Moment hierarchy for the mixed-field Ising antiferromagnet on a modulated simple cubic lattice, J = (1, 0.3, 1, 0.6), g = 2.5, h = 2.5

Spins 1/2 with Pauli matrices X, Y, Z sit on an infinite simple cubic lattice with a periodic pattern of couplings. Its 3D cell has four sites (A, B, C, D), and B(1,0,0) is B shifted by (1,0,0) cells. Each cell's twelve bonds form four classes of equivalent bonds:
class 1, J₁ = 1: A–B, A–B(1,0,0), A–B(0,0,−1), A–B(1,0,−1) (making sheets)
class 2, J₂ = 0.3: A–C, A–C(0,−1,0) (making chains)
class 3, J₃ = 1: C–D, C–D(1,0,0), C–D(0,0,−1), C–D(1,0,−1) (making sheets)
class 4, J₄ = 0.6: B–D, B–D(0,−1,0) (making chains)
At these couplings classes 1 and 3 are also equivalent to each other, but only symmetries that keep each class are used.
H = Σ J ZᵢZⱼ − h Σ Xᵢ − g Σ Zᵢ counts each bond once, with g = 2.5 and h = 2.5. Bound the ground-state energy per site, e.

Bounds and proved ranges are rounded outwards (lower ends down, upper ends up). Gaps and percentages come from the printed numbers.

Let z₁, z₂, z₃, z₄ be the means of ⟨ZZ⟩ over each class, x(A), x(B), x(C), x(D) those of ⟨X⟩ over each letter's sites and m(A), m(B), m(C), m(D) those of ⟨Z⟩ over each letter's sites. Then e = z₁ + 0.15 z₂ + z₃ + 0.3 z₄ − 0.625 x(A) − 0.625 x(B) − 0.625 x(C) − 0.625 x(D) − 0.625 m(A) − 0.625 m(B) − 0.625 m(C) − 0.625 m(D). A site's X term anticommutes with its half of its bonds plus its Z term, of norm 4.8 at an A site, 5.1 at a B site, 4.8 at a C site and 5.1 at a D site. Their squares add, so e ≥ −(1/4)√(2.5² + 4.8²) − (1/4)√(2.5² + 5.1²) − (1/4)√(2.5² + 4.8²) − (1/4)√(2.5² + 5.1²) ≥ −5.5460.

Any state bounds e from above. These repeat a unit along the given cell vectors, perhaps with commuting or disjoint gates on top, so that interval arithmetic can evaluate them on the infinite lattice.
optimized unit | repeated by | e ≤
four unentangled spins | (1,0,0) (0,1,0) (0,0,1) | −3.2474
four spins with 12 commuting gates exp(−iθSᶻSᶻ), one a bond, in local axes | (1,0,0) (0,1,0) (0,0,1) | −3.2632
two 12-site clusters | (2,1,−1) (1,−1,1) (0,1,1) | −3.2577
one 16-site cluster joined by four 4-site gates | (2,0,0) (1,−1,1) (0,1,1) | −3.2630

The matrix ⟨P†Q⟩ over any list of operators is positive semidefinite in every state. A ground state averaged over symmetries keeps its energy, so entries can be equated under translations and 16 point operations, and many vanish or coincide by spin symmetries and time reversal. Optimizing over the remaining entries, or moments, is a semidefinite program, whose dual certificate is verified in interval arithmetic. Lists are centred on A, B, C and D, with 1 included, and reach is the sum of an operator's sites' distances from the centre, in bonds. For example, with A, B, C, B(1,0,0) as sites 0 to 3, the matrix's real part includes
P \ Q | Z₀ | Z₁ | Z₂ | Z₃ | iY₀
Z₀ | 1 | z₁ | z₂ | z₁ | x(A)
Z₁ | z₁ | 1 | ⟨Z₁Z₂⟩ | ⟨Z₁Z₃⟩ | 0
Z₂ | z₂ | ⟨Z₁Z₂⟩ | 1 | ⟨Z₁Z₂⟩ | 0
Z₃ | z₁ | ⟨Z₁Z₃⟩ | ⟨Z₁Z₂⟩ | 1 | 0
iY₀ | x(A) | 0 | 0 | 0 | 1

rung | operators added (how many at each centre) | moments | e ≥ | relative gap to −3.2632 | seconds
1 | X, Y, Z to reach 1 (21+21+21+21); H's own bond strings to reach 1 (6+6+6+6) | 122 | −3.3810 | 3.6% | <0.1
2 | X, Y, Z to reach 2 (75+75+75+75) | 388 | −3.3252 | 1.9% | 0.3
3 | other Pauli strings on bonds to reach 1 (48+48+48+48) | 1008 | −3.2877 | 0.75% | 1
4 | X, Y, Z to reach 4 (387+387+387+387) | 4128 | −3.2773 | 0.43% | 41

Starting from rung 3's −3.2877, each group of operators is either dropped or extended by one shell, and the extensions' gains were used to choose rung 4:
operators | e ≥ if dropped | next reach (how many) | moments | e ≥ if extended
X, Y, Z | −3.3424 | 3 (189+189+189+189) | 2244 | −3.2794
H's own bond strings | −3.2885 | 3 (36+36+36+36) | 1494 | −3.2871
other Pauli strings on bonds | −3.3252 | not run | – | –
Dropping X, Y, Z costs most, 0.0547 or 223% of that rung's gap. Of the extensions that were run, that of X, Y, Z gains most, 0.0083 or 34% of that rung's gap.

Rung 4 raises the −5.5460 found by hand to −3.2773, with a separate certificate that isn't printed. So −3.2773 ≤ e ≤ −3.2632, which is 0.0158 to 0.0299 below the unentangled state's −3.2474. Diagonalizing 16 sites with periods (1,1,0) (1,−1,0) (0,0,2) gives an uncertified −3.2705. Minimizing and maximizing a mean under rung 3 and e ≤ −3.2632 bounds it too.
symmetry-averaged mean | rung 4, uncertified | best trial state | proved range
z₁ | −0.524 | −0.486 | −0.720 to −0.277
z₂ | −0.454 | −0.474 | −0.658 to −0.182
z₃ | −0.524 | −0.585 | not run
z₄ | −0.557 | −0.575 | not run
x(A) | 0.652 | 0.846 | not run
x(B) | 0.621 | 0.445 | not run
x(C) | 0.652 | 0.439 | not run
x(D) | 0.621 | 0.766 | not run
m(A) | 0.193 | −0.524 | not run
m(B) | 0.130 | 0.890 | not run
m(C) | 0.193 | 0.894 | not run
m(D) | 0.130 | −0.637 | −0.712 to 0.918
ZZ on A–D (2 steps) | 0.545 | not run | 0.201 to 0.848
ZZ on A–A(1,0,0) (2 steps) | 0.532 | not run | 0.117 to 0.875
ZZ on A–C(1,0,0) (3 steps) | −0.438 | not run | −0.663 to −0.156
ZZ on A–B(−1,0,0) (3 steps) | −0.486 | not run | not run
ZZ on A–D(−1,0,0) (4 steps) | 0.538 | not run | not run

At other values of h, rung 3 and a state with commuting gates, its repeating unit and angles chosen afresh for each row, give these bounds, beside some of the rung's uncertified means:
h | e ≥ | e ≤ | relative gap | x(A) | x(B) | x(C) | x(D) | ZZ on A–D
1 | −2.5896 | −2.5872 | 0.093% | 0.30 | 0.25 | 0.30 | 0.25 | 0.91
1.5 | −2.7604 | −2.7535 | 0.25% | 0.43 | 0.38 | 0.43 | 0.38 | 0.81
2 | −2.9940 | −2.9796 | 0.48% | 0.55 | 0.51 | 0.55 | 0.51 | 0.68
3 | −3.6387 | −3.6037 | 0.97% | 0.76 | 0.75 | 0.76 | 0.75 | 0.39
3.5 | −4.0426 | −4.0025 | 1.0% | 0.85 | 0.86 | 0.85 | 0.86 | 0.24
4.5 | −4.9471 | −4.9308 | 0.33% | 0.93 | 0.94 | 0.93 | 0.94 | 0.10